Three lower bounds compared for a linear rotor in an axial field

A linear rotor has H = L² + V with V = 9 cos θ + 9 cos²θ, in units of its rotational constant. E₀ is its lowest energy with L_z = 1. Bound E₀ by a solvable potential, by a factorization and by Temple's inequality.

Bounds are rounded outwards (lower ones down, upper ones up). Gaps, percentages and ratios of misses come from the rounded numbers as printed.

Writing ψ = f(θ) sin θ e^(iϕ) turns H into −∇² + V on f, where ∇²f = f″ + 3f′ cot θ, with weight sin³θ, and V gains the constant 2. With c = cos θ ∈ [−1, 1] and the constant 2 included, V = 9c² + 9c + 2.

Without V, level n is n(n + 3). Since
  V + 1/4 = 9c² + 9c + 9/4 = 9(c + 1/2)² ≥ 0
min–max gives E₀ ≥ −1/4.

For real W(θ), integrating ‖f′ + Wf‖² by parts gives H = A†A + U, with A = d/dθ + W and U = V + div W − W², where div W = W′ + 3W cot θ. As A†A ≥ 0, E₀ ≥ inf U, and a number lies under U if the difference can be written with no negative term. With W = (bc + a) sin θ, U = b²c⁴ + 2abc³ + (a² − b² + 5b + 9)c² + (−2ab + 4a + 9)c − a² − b + 2, and inf U is largest near a = −1.29 and b = −1.36. For W = (−11c/8 − 13/10) sin θ,
  div W = −55c²/8 − 26c/5 + 11/8 and W² = −121c⁴/64 − 143c³/40 + 321c²/1600 + 143c/40 + 169/100
  U = 121c⁴/64 + 143c³/40 + 3079c²/1600 + 9c/40 + 337/200
  U − 167/100 = (121/64)(c² + 52c/55 + 1/16)² + (c + 1)(9/2560 − c/512) + 1679/409600 ≥ 0
so E₀ ≥ 167/100 = 1.67.

Let E₁ be the next level in this sector. Without V, level n is n(n + 3). Since
  V + 1/4 = 9c² + 9c + 9/4 = 9(c + 1/2)² ≥ 0
min–max gives E₁ ≥ 4 − 1/4 = 15/4. If E₁ ≥ ρ, then (H − E₀)(H − ρ) ≥ 0, so a state of mean energy η < ρ and variance σ² gives Temple's bounds η − σ²/(ρ − η) ≤ E₀ ≤ η.

For f = 1 − c, (H − 2)f = 5c − 9c³. Averaging over the normalized measure, ⟨cⁿ⁺²⟩/⟨cⁿ⟩ = (n + 1)/(n + 5) and odd moments vanish, so ⟨c²⟩ = 1/5, ⟨c⁴⟩ = 3/35 and ⟨c⁶⟩ = 1/21. Then
  ‖f‖² = ⟨c² − 2c + 1⟩ = 1/5 + 1 = 6/5
  (f, (H − 2)f) = ⟨9c⁴ − 9c³ − 5c² + 5c⟩ = 27/35 − 1 = −8/35
  ‖(H − 2)f‖² = ⟨81c⁶ − 90c⁴ + 25c²⟩ = 27/7 − 54/7 + 5 = 8/7
so η = 2 + (−8/35)/(6/5) = 38/21 and σ² = (8/7)/(6/5) − (4/21)² = 404/441. Thus E₀ ≥ 38/21 − (404/441)/(15/4 − 38/21) = 218/163 > 1.337.

So 1.670 ≤ E₀ ≤ 1.810, a gap of 3.5% of the height above the bottom of the well (4.00). Numerically (uncertified) E₀ ≈ 1.7504. On the same scale the lower bounds −0.250, 1.670 and 1.337 miss it by 50%, 2.0% and 10%, and the upper by 1.5%. Here the factorization comes 0.4134/0.0804 ≈ 5.1 times closer than Temple's inequality.